Spectral gap of a quantum graph with 14 vertices and 18 wires

The wires are CE, CK, DG, IJ of length 1; AB, AF, BD, DF, EH, GK, HI, JN of length 2; AH, BC, EL, FI, GM, JK of length 4. The Hamiltonian is −d²/dx², with ψ continuous and outgoing slopes that add up to zero at each vertex, so λ₁ = 0. Bound the gap λ₂. Does an extra wire raise it or lower it?

Bounds are rounded outwards (lower ones down, upper ones up). Percentages and ratios come from the printed bounds.

Cutting EL, GM or JN disconnects the graph, so rearrangement compares it only with an interval of the same length 44 (Nicaise): λ₂ ≥ π²/1936 ≥ 0.00509.

From above, take ψ linear on each wire, with A = 1, B = 2, C = −2, D = 4, E = −4, F = 2, G = 5, H = −3, I = −3, J = −3, K = 0, L = −10, M = 12, N = −3.

wire | ℓ | ∫ψ′² | ∫ψ | ∫ψ²
AB | 2 | 1/2 | 3 | 14/3
AF | 2 | 1/2 | 3 | 14/3
AH | 4 | 4 | −4 | 28/3
BC | 4 | 4 | 0 | 16/3
BD | 2 | 2 | 6 | 56/3
CE | 1 | 4 | −3 | 28/3
CK | 1 | 4 | −1 | 4/3
DF | 2 | 2 | 6 | 56/3
DG | 1 | 1 | 9/2 | 61/3
EH | 2 | 1/2 | −7 | 74/3
EL | 4 | 9 | −28 | 208
FI | 4 | 25/4 | −2 | 28/3
GK | 2 | 25/2 | 5 | 50/3
GM | 4 | 49/4 | 34 | 916/3
HI | 2 | 0 | −6 | 18
IJ | 1 | 0 | −3 | 9
JK | 4 | 9/4 | −6 | 12
JN | 2 | 0 | −6 | 18
all | 44 | 259/4 | −9/2 | 2140/3

With its mean removed, λ₂ ≤ (259/4)/(2140/3 − (−9/2)²/44) = 4884/53771 ≤ 0.09083.

On all such functions, ∫ψ′² − 0.087∫ψ² has the diagonal (1.018, 1.018, 2.076, 1.855, 1.547, 1.018, 1.547, 1.018, 1.547, 1.547, 1.547, 0.134, 0.134, 0.442) and the off-diagonals −1.0145 for ℓ = 1, −0.529 for ℓ = 2 and −0.308 for ℓ = 4. Of its pivots 1.02, 0.743, 1.95, 1.45, 1.01, 0.247, −0.279, 2.80, 2.27, 1.09, 1.28, 0.053, 0.025, 0.078, one is negative, so these functions' gap exceeds 0.087. The rest of a general ψ vanishes at the vertices, adds its energy without a cross term, and costs at least π²/16. By Cauchy–Schwarz, 1/λ₂ ≤ 1/0.087 + 16/π², so λ₂ ≥ 0.07624. Dividing the wires into equal elements, the same two arguments give:

length | nodes | lower | upper | width/upper | time
1 | 40 | 0.08170 | 0.08239 | 0.84% | 3 ms
1/2 | 84 | 0.08179 | 0.08197 | 0.22% | 8 ms
1/4 | 172 | 0.081816 | 0.081859 | 0.053% | 30 ms
1/8 | 348 | 0.081821 | 0.081833 | 0.015% | 0.1 s

On a wire of length ℓ, a solution of energy k² is fixed by its end values, which allows an exact count. The number of levels below k² is Σ⌊kℓ/π⌋ plus the number of negative Gaussian pivots of the vertex matrix with diagonal Σ cot kℓ and off-diagonals −1/sin kℓ.

Here every kℓ is below π, so only the pivots count.

k | pivots, A to N | count
0.28604 | 3.56, 2.60, 6.79, 5.11, 3.53, 0.879, −0.844, 11.1, 8.09, 3.86, 4.48, 0.162, 0.032, 0.0017 | 1
0.28605 | 3.56, 2.60, 6.79, 5.11, 3.53, 0.879, −0.845, 11.1, 8.09, 3.86, 4.48, 0.162, 0.032, −0.00025 | 2

The count alone gives 0.0818188 ≤ λ₂ ≤ 0.0818247, and its lower bound is 16 times the first one. The elements' best lower bound is sharper, so in all 0.081821 ≤ λ₂ ≤ 0.0818247.

An extra wire adds both a connection and some length. The same count is repeated for four of the 91 pairs of vertices, starting where the trial ψ differs most.

added | ℓ | trial ψ at its vertices | new λ₂ ≥ | new λ₂ ≤ | change of midpoint
LM | 1 | −10, 12 | 0.087959 | 0.087960 | +7.5%
LM | 3 | −10, 12 | 0.069223 | 0.069224 | −15%
LM | 8 | −10, 12 | 0.040926 | 0.040927 | −50%
DH | 1 | 4, −3 | 0.094855 | 0.094856 | +16%
DH | 3 | 4, −3 | 0.090976 | 0.090977 | +11%
DH | 8 | 4, −3 | 0.084400 | 0.084401 | +3.2%
AJ | 1 | 1, −3 | 0.083861 | 0.083862 | +2.5%
AJ | 3 | 1, −3 | 0.083361 | 0.083363 | +1.9%
AJ | 8 | 1, −3 | 0.077333 | 0.077334 | −5.5%
CN | 1 | −2, −3 | 0.081582 | 0.081583 | −0.29%
CN | 3 | −2, −3 | 0.080492 | 0.080493 | −1.6%
CN | 8 | −2, −3 | 0.068767 | 0.068769 | −16%

Among these, the largest rise is 16%, for DH of length 1, and the largest fall is 50%, for LM of length 8.